Quantum free energy of a cubic–quartic well at T = 1/4

With ħ and Boltzmann's constant 1, H = p²/2 + V on the whole line, and V = (1/4)x⁴ − (3/2)x³ + (13/4)x². Bound F = −T ln Z, where Z = tr e^(−H/T).

Bounds are rounded outwards (lower ones down, upper ones up), and the gaps between them come from the printed numbers, unless stated otherwise.

Take a Gaussian state centred at 2/15 with variances 1/5 in x and 5/4 in p. By Wick, ⟨x⁴⟩ ≈ 0.14165, ⟨x³⟩ ≈ 0.08237 and ⟨x²⟩ ≈ 0.217778, so ⟨H⟩ ≈ 0.62500 + 0.03541 − 0.12356 + 0.70778 ≈ 1.24463. The variances' product is (n + ½)² = 1/4, and that Bose occupation n gives the entropy S = (n + 1)ln(n + 1) − n ln n = 0. Any state has ⟨H⟩ − TS ≥ F (Gibbs–Bogoliubov), so F ≤ 1.2447.

Oscillator states |n⟩ of frequency 17/7 about 1/7 have ⟨H⟩ ≈ 0.063581n² + 2.3640n + 1.2441, whose lowest values are 1.244, 3.672, 6.226, 8.908, 11.717. By Peierls's inequality their Boltzmann factors sum to at most Z, so all those with n ≤ 39 together give F ≤ 1.2441.

From below, V = (13/12)x² − (1/4)x − 1/144 + P with P = (1/4)(x² − 3x − 1/6)² ≥ 0. Dropping P lowers every level, and leaves a harmonic well with floor −5/234 at 3/26 and ω² = 13/6. The floor plus T ln(2 sinh(ω/2T)), about −0.0214 + 0.7353, gives F ≥ 0.7139.

Golden–Thompson, tr e^(A+B) ≤ tr e^A e^B, puts F above its classical value: Z ≤ √(T/2π) ∫e^(−V/T). The first factor is 0.1995, and interval arithmetic puts the integral at most 0.4973, so F ≥ 0.5776. Keeping ω²(x − 1/9)²/2 with the kinetic energy, for ω = 5/3, Mehler's kernel gives Z ≤ √(ω/(2π sinh(ω/T))) ∫exp((κ(x − 1/9)² − V)/T) with κ = ω²/2 − Tω tanh(ω/2T) ≈ 0.9733. The first factor is 0.02598, and with κ unrounded the integral is at most 0.6464, so F ≥ 1.0216.

Jensen's inequality for paths about their centroid (Feynman–Hibbs) smears V with variance 1/(12T) = 1/3 into (1/4)x⁴ − (3/2)x³ + (15/4)x² − (3/2)x + 7/6. The same formula then bounds Z from below, with an integral of at least 0.009726, so F ≤ 1.5613. Binding paths to their centroid with frequency ω = 12/5 (Feynman–Kleinert) cuts the variance to v = (T/ω²)(u coth u − 1) ≈ 0.16496, where u = ω/2T, and adds T ln(sinh u/u) − ω²v/2 ≈ 0.1595. The potential is then about 0.25x⁴ − 1.5x³ + 3.497x² − 0.7423x + 0.7160. Unrounded, it gives an integral of at least 0.03483, so F ≤ 1.2424.

Another split, picked for its gap in a larger basis, is V = (3/2)x² − (3/2)x − 1/4 + P with P = (1/4)(x² − 3x − 1)². Now keep P, and let Π project on the harmonic well's lowest states. The levels of ΠHΠ bound F from above. Replacing P by the smaller PΠ(ΠPΠ)⁻¹ΠP (Bazley–Fox) bounds it from below, and changes only finitely many harmonic levels, so the rest sum exactly. Gaps are relative to the estimated mean energy above V's minimum, Δ ≈ 1.23.
states | F ≥ | F ≤ | gap/Δ | time
2 | 1.211 | 1.278 | 5.4% | <0.01 s
4 | 1.228 | 1.241 | 1.1% | <0.01 s
6 | 1.2301 | 1.2326 | 0.20% | <0.01 s
8 | 1.23040 | 1.23066 | 0.021% | <0.01 s
12 | 1.2304527 | 1.2304563 | 0.00029% | <0.01 s
16 | 1.2304531 | 1.2304533 | 1.6×10⁻⁵% | <0.01 s
With 8 states the first levels lie in [1.2304, 1.2307], [3.486, 3.489], [5.476, 5.483], [7.34, 7.37], [9.21, 9.37]. With the first split, 12 states would leave an unrounded gap of 0.00092% of Δ.

These are the bounds on F over a range of temperatures, with each simple method's parameters chosen anew.
T | harmonic: F ≥ | classical: F ≥ | Mehler: F ≥ | 16 states | Gaussian: F ≤ | Peierls: F ≤ | Hibbs: F ≤ | Kleinert: F ≤
1 | 0.450 | 0.884 | 1.055 | [1.115, 1.116] | 1.152 | 1.153 | 1.130 | 1.119
1/2 | 0.684 | 0.802 | 1.115 | [1.224, 1.225] | 1.242 | 1.241 | 1.303 | 1.233
1/4 | 0.713 | 0.577 | 1.021 | [1.230, 1.231] | 1.245 | 1.245 | 1.562 | 1.243
1/8 | 0.716 | 0.376 | 0.914 | [1.230, 1.231] | 1.245 | 1.245 | 2.245 | 1.244
1/16 | 0.716 | 0.231 | 0.835 | [1.230, 1.231] | 1.245 | 1.245 | 3.787 | 1.245